A one-dimensional mixture of two Bose gases and two Fermi gases with contact repulsion

Spinless particles fill an infinite line, with ħ = 1, total density 1 and pair potentials λc δ(x − x′). We bound the ground-state energy per particle, E, at λ = 0.05, 0.2, 1 and 10.

Species | Density | Mass | c with A | c with B | c with C | c with D
A (boson) | 0.6 | 1 | 2 | 2 | 0 | 2
B (boson) | 0.2 | 1.25 | 2 | 3 | 1 | 1
C (fermion) | 0.1 | 4 | 0 | 1 | – | 2
D (fermion) | 0.1 | 4 | 2 | 1 | 2 | –

Bounds on E and e(γ) are rounded outwards (lower ones down, upper ones up). Gaps come from the printed numbers.

A Lieb–Liniger gas of density n, inverse mass μ and coupling g has the energy density μn³e(γ)/2, with γ = g/(μn). Here e rises from γ at weak coupling to π²/3, and is enclosed from its integral equation, at the unrounded γ. The lowest state of any symmetry is bosonic, so this is a lower bound for any set of species that share μ and g. Split H into such pieces, where the μ's of those that hold a species add to at most its 1/mass, and the g's of those that hold a pair to at most its λc. The pieces' energies add to a lower bound. Like fermions never meet, so their coupling counts as ∞.

λ | Piece | n | μ | g | γ | e(γ) ≥ | Energy
0.05 | ABD | 0.9 | 0.215 | 0.05 | 0.258 | 0.2069 | 0.01621
0.05 | AB | 0.8 | 0.48 | 0.05 | 0.130 | 0.1113 | 0.01368
0.05 | BC | 0.3 | 0.101 | 0.05 | 1.65 | 0.9219 | 0.00126
0.05 | CD | 0.2 | 0.035 | 0.1 | 14.3 | 2.543 | 0.00036
0.05 | C | 0.1 | 0.114 | ∞ | ∞ | 3.289 | 0.00019
So E ≥ 0.0317. Unused coupling: AD 0.05.
0.2 | ABD | 0.9 | 0.25 | 0.2 | 0.889 | 0.5835 | 0.05317
0.2 | AB | 0.8 | 0.46 | 0.2 | 0.543 | 0.3923 | 0.04620
0.2 | BC | 0.3 | 0.0894 | 0.2 | 7.46 | 2.092 | 0.00252
0.2 | C | 0.1 | 0.1606 | ∞ | ∞ | 3.289 | 0.00026
So E ≥ 0.1021. Unused coupling: AD 0.2, CD 0.4.
1 | ABD | 0.9 | 0.25 | 0.79 | 3.51 | 1.477 | 0.1346
1 | AB | 0.8 | 0.55 | 1.11 | 2.52 | 1.218 | 0.1715
1 | A | 0.6 | 0.2 | 0.1 | 0.833 | 0.5547 | 0.0120
1 | C | 0.1 | 0.25 | ∞ | ∞ | 3.289 | 0.0004
So E ≥ 0.318. Unused coupling: AB 0.1, AD 1.21, BB 1.1, BC 1, BD 0.21, CD 2.
10 | ABD | 0.9 | 0.25 | 6.5 | 28.9 | 2.879 | 0.2623
10 | AB | 0.8 | 0.55 | 11.3 | 25.7 | 2.834 | 0.3990
10 | A | 0.6 | 0.2 | 2.2 | 18.3 | 2.681 | 0.0579
10 | C | 0.1 | 0.25 | ∞ | ∞ | 3.289 | 0.0004
So E ≥ 0.719. Unused coupling: AB 2.2, AD 13.5, BB 12.2, BC 10, BD 3.5, CD 20.

From above, a group of species shares one Lieb–Liniger wavefunction, with μ averaged over its particles and g over its pairs. Groups that overlap are independent, and add the mean field λc n n′ for each two of their species. Separate domains divide the line; n is then the density inside one, and its energy is weighted by its share.

λ | Group | Domain (share) | n | μ | g | γ | e(γ) ≤ | Energy
0.05 | A | 1 (0.64) | 15/16 | 1 | 0.1 | 0.107 | 0.09263 | 0.02442
0.05 | C | 1 (0.64) | 5/32 | 0.25 | ∞ | ∞ | 3.290 | 0.00100
0.05 | B | 2 (0.36) | 5/9 | 0.8 | 0.15 | 0.338 | 0.2617 | 0.00646
0.05 | D | 2 (0.36) | 5/18 | 0.25 | ∞ | ∞ | 3.290 | 0.00317
Mean field adds 0.00278, so E ≤ 0.0379.
0.2 | A | 1 (0.67) | 60/67 | 1 | 0.4 | 0.447 | 0.3329 | 0.08009
0.2 | C | 1 (0.67) | 10/67 | 0.25 | ∞ | ∞ | 3.290 | 0.00092
0.2 | B | 2 (0.33) | 20/33 | 0.8 | 0.6 | 1.24 | 0.7504 | 0.02205
0.2 | D | 2 (0.33) | 10/33 | 0.25 | ∞ | ∞ | 3.290 | 0.00378
Mean field adds 0.01212, so E ≤ 0.1190.
1 | A | 1 (0.68) | 15/17 | 1 | 2 | 2.27 | 1.140 | 0.2663
1 | C | 1 (0.68) | 5/34 | 0.25 | ∞ | ∞ | 3.290 | 0.0009
1 | B | 2 (0.32) | 0.625 | 0.8 | 3 | 6.00 | 1.919 | 0.0600
1 | D | 2 (0.32) | 5/16 | 0.25 | ∞ | ∞ | 3.290 | 0.0040
Mean field adds 0.0625, so E ≤ 0.394.
10 | A | 1 (0.7) | 6/7 | 1 | 20 | 23.3 | 2.7945 | 0.6159
10 | C | 1 (0.7) | 1/7 | 0.25 | ∞ | ∞ | 3.2899 | 0.0008
10 | B | 2 (0.22) | 10/11 | 0.8 | 30 | 41.3 | 2.9935 | 0.1979
10 | D | 3 (0.08) | 1.25 | 0.25 | ∞ | ∞ | 3.2899 | 0.0643
So E ≤ 0.879.

Method | λ = 0.05 | λ = 0.2 | λ = 1 | λ = 10
E ≥, pieces of one species (0.1 s per λ) | 0.0178 | 0.0558 | 0.164 | 0.327
E ≥, pieces of up to two species (0.1 s) | 0.0289 | 0.0927 | 0.296 | 0.678
E ≥, pieces of up to three species (0.1 s) | 0.0317 | 0.1021 | 0.318 | 0.719
E ≥, pieces of up to four species (0.1 s) | 0.0317 | 0.1021 | 0.318 | 0.719
E ≤, all independent | 0.0389 | 0.1399 | 0.585 | 4.528
E ≤, one group | 1.3324 | 1.3324 | 1.333 | 1.333
E ≤, all apart | 0.0727 | 0.1892 | 0.519 | 1.091
E ≤, best grouping | 0.0379 | 0.1190 | 0.394 | 0.879
best gap/upper bound | 16% | 14% | 19% | 18%